Temple and Lehmann bounds for a Martin-type power law for charmonium in the s wave

In the continuum in three dimensions, H = −0.625∇² + V(r), in GeV and GeV⁻¹, for two quarks of mass 1.6, with V(r) = 7r^(1/10) − 8. Bound the lowest level E with ℓ = 0, using N-term polynomials in r times r e^(−0.8r) or in r² times r e^(−0.2r²) as reduced radial functions. Errors are relative to the kinetic energy.

Bounds are rounded outwards (lower ones down, upper ones up), and Temple's parameter ρ is rounded down. Errors and the gap come from the printed numbers.

Temple's bound, E ≥ ⟨H⟩ − σ²/(ρ − ⟨H⟩) with σ² = ⟨H²⟩ − ⟨H⟩², follows from (H − E)(H − ρ) ≥ 0. It needs a ρ above ⟨H⟩ and no higher than the rest of this sector's spectrum. Interval arithmetic shows V ≥ 0.4335 − 0.010046025/sinh²(0.33r) − 1.5905934 sech²(0.33r). That Pöschl–Teller potential, a constant plus 0.625[α²s(s − 1)/sinh²(αr) − α²b(b + 1) sech²(αr)] with α = 0.33, s = 0.82 and b = 4.36, adds 0.625[−α²(b − s − 2n)²] to that constant for n nodes. It therefore has its second level at 0.4335 + 0.625[−(0.33·1.54)²] ≈ 0.2721, so take ρ = 0.27. For reference, node counting gives −0.289938548 < E < −0.289938546, with a kinetic energy near 0.367. The tables give the N-term Ritz upper bound, that state's variance and Temple bound, and Lehmann's lower bound. Brackets give errors from the middle of the node count's interval.

For u = r e^(−0.8r), Hu/u = 1/r − 8.4 + 7r^(1/10). ⟨1/r⟩ = 4/5 = 0.8 and ⟨r^(1/10)⟩ ≈ 1.04836053, so ⟨H⟩ ≈ −0.261476. The square is 1/r² − 16.8/r + 14/r^(9/10) + 70.56 − 117.6r^(1/10) + 49r^(1/5), so ⟨H²⟩ ≈ 1.2800 − 13.4400 + 11.1825 + 70.5600 − 123.2872 + 54.0591 ≈ 0.3544 and σ² ≈ 0.2860. Temple subtracts 0.2860/0.5315 ≈ 0.5381.
With u normalized and ru added, the matrices of 1, H and H² are S ≈ [[1, 1.875], [1.875, 4.6875]], H ≈ [[−0.261476, −0.53161], [−0.53161, −0.440377]] and G ≈ [[0.354378, −0.224318], [−0.224318, 0.98566]]. From the unrounded entries, Ritz's equation is λ² − 0.279460λ − 0.142901 ≈ 0. Lehmann's bound, the best Temple bound in the span, is the root below ρ of det(G − ρH − λ(H − ρS)), here λ² − 8.68114λ − 2.71560 ≈ 0.
N | Ritz | its σ² | its Temple bound | Lehmann
1 | −0.261 (7.9%) | 0.286 | −0.800 (139%) | −0.800 (139%)
2 | −0.263 (7.3%) | 0.2124 | −0.662 (101%) | −0.303 (3.6%)
3 | −0.2851 (1.3%) | 0.0273 | −0.335 (12%) | −0.2940 (1.1%)
4 | −0.289743 (0.053%) | 0.000313 | −0.29031 (0.10%) | −0.29025 (0.085%)
6 | −0.289909 (0.0081%) | 0.000281 | −0.29042 (0.13%) | −0.29006 (0.033%)
8 | −0.28993796 (0.00016%) | 0.0000904 | −0.29010 (0.044%) | −0.289998 (0.016%)
At N = 8 (0.1 s), the Ritz state's innermost 1% of probability carries 97% of σ², and its outermost 1% carries 1%. The node count's ρ = 0.327 would take Lehmann's bound to −0.289978 (0.011%).

For u = r e^(−0.2r²), Hu/u = −7.25 + 7r^(1/10) − 0.1r². ⟨r^(1/10)⟩ ≈ 1.0500005 and ⟨r²⟩ = 15/4 = 3.75, so ⟨H⟩ ≈ −0.274997. The square is 52.5625 − 101.5r^(1/10) + 49r^(1/5) + 1.45r² − 1.4r^(21/10) + 0.01r⁴, so ⟨H²⟩ ≈ 52.562500 − 106.575050 + 54.143604 + 5.437500 − 5.696253 + 0.234375 ≈ 0.106676 and σ² ≈ 0.031053. Temple subtracts 0.031053/0.54500 ≈ 0.05698.
Adding r²u gives S ≈ [[1, 3.75], [3.75, 23.4375]], H ≈ [[−0.274997, −1.04999], [−1.04999, 0.513366]] and G ≈ [[0.106676, 0.408268], [0.408268, 4.60842]]. From the unrounded entries, Ritz's equation is λ² − 0.207257λ − 0.132656 ≈ 0. Lehmann's is λ² − 0.584941λ − 0.304348 ≈ 0.
N | Ritz | its σ² | its Temple bound | Lehmann
1 | −0.274 (4.3%) | 0.0311 | −0.332 (11%) | −0.332 (11%)
2 | −0.275 (4.1%) | 0.0311 | −0.333 (12%) | −0.332 (11%)
3 | −0.2873 (0.72%) | 0.0127 | −0.311 (5.7%) | −0.307 (4.6%)
4 | −0.2877 (0.61%) | 0.0111 | −0.308 (4.9%) | −0.307 (4.6%)
6 | −0.28922 (0.20%) | 0.00596 | −0.2999 (2.7%) | −0.2990 (2.5%)
8 | −0.28961 (0.090%) | 0.00382 | −0.2965 (1.8%) | −0.2960 (1.7%)
At N = 8 (0.1 s), the Ritz state's innermost 1% of probability carries 54% of σ², and its outermost 1% carries 4%.

With ρ = 0.27, the tables give at best −0.289998 ≤ E ≤ −0.28993796, a gap of 0.016%.